The anatomy of a DQG certificate for doublet PdN, (9e, 6o)

The bond length is set to 1.78 Å. H is the Coulomb Hamiltonian of 9 electrons in the 6 natural orbitals of a ²A₂ CASSCF/def2-SVP (core potential on Pd) solution, with 8 inner orbitals (5 a₁, 1 a₂, 1 b₁, 1 b₂) kept full. This finite model is defined by its integrals in double precision, and its lower bounds say nothing about the continuum.

Orbitals (C2v labels; main atomic weights):
1 (b₁), 2 (b₂): Pd 4dπ
3 (a₁): σ; N 2p 60%, Pd 4d 33%
4 (a₁): σ*; Pd 4d 52%, N 2p 25%
5 (b₁), 6 (b₂): N 2pπ

The determinant Φ with occupations |222120⟩ and unpaired spins up lies at −181.2053 hartree. E is H's lowest doublet eigenvalue, in millihartree (mEh) from there, and −E will be called the correlation energy. Which spin and symmetry blocks of the D, Q and G conditions carry the lower bound, and which squares hold its slack?

Energy bounds are rounded outwards (lower ones down, upper ones up). The gaps and percentages that follow come from the printed numbers, except the channels' shares in Φ and Ψ, which are rounded to add up to 100%.

⟨H⟩ is linear in the one- and two-electron density matrices (the moments), so its minimum under conditions that every state obeys is a lower bound, here certified in interval arithmetic. The minimizing moments are called the optimum. With annihilators a, occupations n = a†a and their total N, ⟨B†B⟩ ≥ 0 for any linear combination B of monomials aa (D), a†a† (Q) or a†a (G). For aaa (T1) or a†aa (T2), the three-electron terms cancel in ⟨B†B + BB†⟩ ≥ 0. T2′ is ⟨B†B + CC†⟩ ≥ 0, where C is of type a†aa and B adds single annihilators to it. The moments are averaged over the doublet (Φ's and Ψ's below, too), and obey the sum rules ⟨S²⟩ = 3/4 and ⟨X(N − 9)⟩ = 0 for X = 1 or a†a. So the 9 electrons form 12 singlet and 24 triplet pairs, and the 3 holes 3/2 and 3/2. The singlet operators are P(p,q) = (a_p↑a_q↓ + a_q↑a_p↓)/√2, P(p,p) = a_p↑a_p↓ and C(p,q) = (a†_p↑a_q↑ + a†_p↓a_q↓)/√2, and the triplets are represented by R(p,q) = a_p↑a_q↑ and M(p,q) = a†_p↑a_q↓. Each condition thus splits into a singlet and a triplet channel, which are matrices with a row for each operator.

Full CI (16 ²A₂ functions) gives a state Ψ with the leading weights |222111⟩ 0.947, |121221⟩ 0.024, |211212⟩ 0.024, |111222⟩ 0.0018, |112122⟩ 0.0014, |122121⟩ 0.00047 and occupations 1.972, 1.972, 1.949, 1.051, 1.028, 1.028. By symmetry Φ has no weight in it, so the correlation energy here includes a change of configuration. Another doublet lies only about 10 mEh higher, so an optimum may resemble a mixture of states more than Ψ. Ψ proves E ≤ −92.217 and is numerically exact, so a lower bound's gap to that is its own slack. DQG gives E ≥ −98.35 in 0.05 s, a gap of 6.133 mEh, or 6.7% of the correlation energy.

The multipliers found write H − L = Σ w B†B, with L the bound and w ≥ 0 in mEh, up to the sum rules and the spin average. So in Φ the squares add up to −L = 98.35 mEh. These are the largest, with the leading terms of each normalized B (all such details are uncertified).
block | terms of B that annihilate Φ | its other terms | w | ⟨B†B⟩ in Φ | product
G singlet A₁ | −0.54 C(6,6) + 0.29 C(1,5) − 0.29 C(2,6) + … | 0.54 C(5,5) + 0.36 C(1,1) − 0.36 C(2,2) + … | 43.7 | 0.57 | 24.9
G singlet A₁ | 0.45 C(3,4) + 0.42 C(1,5) + 0.42 C(2,6) + … | 0.36 C(5,5) − 0.21 C(1,1) − 0.21 C(2,2) − 0.20 C(4,4) + 0.16 C(3,3) + … | 796 | 0.020 | 15.9
G singlet A₂ | 0.54 C(5,6) + 0.36 C(1,2) + 0.36 C(2,1) + … | 0.54 C(6,5) + … | 43.7 | 0.29 | 12.7
Q triplet B₂ | 0.59 R†(2,3) + 0.55 R†(2,4) + 0.52 R†(3,6) | −0.28 R†(4,6) | 223 | 0.040 | 8.92
That is 63% of the sum.

In Ψ they add up to the gap, and the bound would be exact if every B annihilated Ψ. These are the largest there.
block | terms of B that annihilate Φ | its other terms | w | ⟨B†B⟩ in Ψ | product
Q triplet B₁ | 0.59 R†(1,3) + 0.55 R†(1,4) + 0.52 R†(3,5) + … | none above 0.01 | 223 | 0.0047 | 1.05
Q triplet B₂ | 0.59 R†(2,3) + 0.55 R†(2,4) + 0.52 R†(3,6) | −0.28 R†(4,6) | 223 | 0.0047 | 1.05
G triplet A₁ | 0.57 M(1,5) + 0.57 M(2,6) + 0.45 M(3,3) + … | −0.16 M(4,3) − 0.07 M(4,4) + … | 188 | 0.0037 | 0.696
Q singlet B₁ | 0.69 P†(1,4) + 0.52 P†(1,3) + 0.48 P†(3,5) + … | none above 0.01 | 60.5 | 0.011 | 0.666
That is 56% of the sum.

Each channel's share of those two sums, over all its squares before rounding, and the bound without it:
channel | rows | in Φ | in Ψ | E ≥ without it | factor on the gap
D singlet | 21 | < 1% | < 1% | −98.35 | ×1.00
D triplet | 15 | < 1% | < 1% | −98.35 | ×1.00
Q singlet | 21 | 28% | 34% | −143.5 | ×8.36
Q triplet | 15 | 12% | 37% | −127.7 | ×5.79
G singlet | 36 | 57% | 13% | −168.7 | ×12.5
G triplet | 36 | 3% | 16% | −101.65 | ×1.54

Without the Q singlet, the optimum violates Q, for example on orbital 4 [σ*]. For B = a†₄↑a†₄↓, B†B = (1−n₄↑)(1−n₄↓) = 1 − n₄↑ − n₄↓ + n₄↑n₄↓ has the rounded mean 0.000 in Ψ, but −0.081 in that optimum.

Without the Q triplet, the optimum violates Q, for example on orbitals 1 [Pd 4dπ] and 5 [N 2pπ]. For B = a†₁↑a†₅↑, B†B = (1−n₁↑)(1−n₅↑) = 1 − n₁↑ − n₅↑ + n₁↑n₅↑ has the rounded mean 0.000 in Ψ, but −0.034 in that optimum.

Without the G triplet, the optimum violates G, for example on orbitals 1, 2 [Pd 4dπ] and 5, 6 [N 2pπ]. Take B₁ = a†₂↑a₆↓ and B₂ = a†₁↑a₅↓.
rounded mean of | Ψ | optimum
B₁†B₁ = (1−n₂↑)n₆↓ = n₆↓ − n₂↑n₆↓ | 0.014 | 0.010
B₂†B₂ = (1−n₁↑)n₅↓ = n₅↓ − n₁↑n₅↓ | 0.014 | 0.010
B₁†B₂ = a†₆↓a₂↑a†₁↑a₅↓ = −a†₁↑a†₆↓a₅↓a₂↑ | 0.005 | −0.020
In the last column the cross term's size exceeds the Cauchy–Schwarz limit √(0.010×0.010) = 0.010. For B = B₁ + B₂, ⟨B†B⟩ = 0.010 + 0.010 − 2×0.020 = −0.020, against 0.038 in Ψ.

Dropping a single symmetry block of G gives these lower bounds, and factors on the gap.
symmetry | rows | singlet | triplet
A₁ | 12 | −168.7 (×12.5) | −101.65 (×1.54)
A₂ | 8 | −99.37 (×1.17) | −98.35 (×1.00)
B₁ | 8 | −98.35 (×1.00) | −98.35 (×1.00)
B₂ | 8 | −98.35 (×1.00) | −98.35 (×1.00)

Adding three-index channels to DQG, one at a time:
added | rows | E ≥ | gap closed | seconds
T1 doublet | 70 | −98.32 | 0.5% | 0.06
T1 quartet | 20 | −98.35 | 0% | 0.05
T2′ doublet | 222 | −93.012 | 87% | 0.2
T2′ quartet | 90 | −96.03 | 38% | 0.06
all four | 402 | −93.012 | 87% | 0.2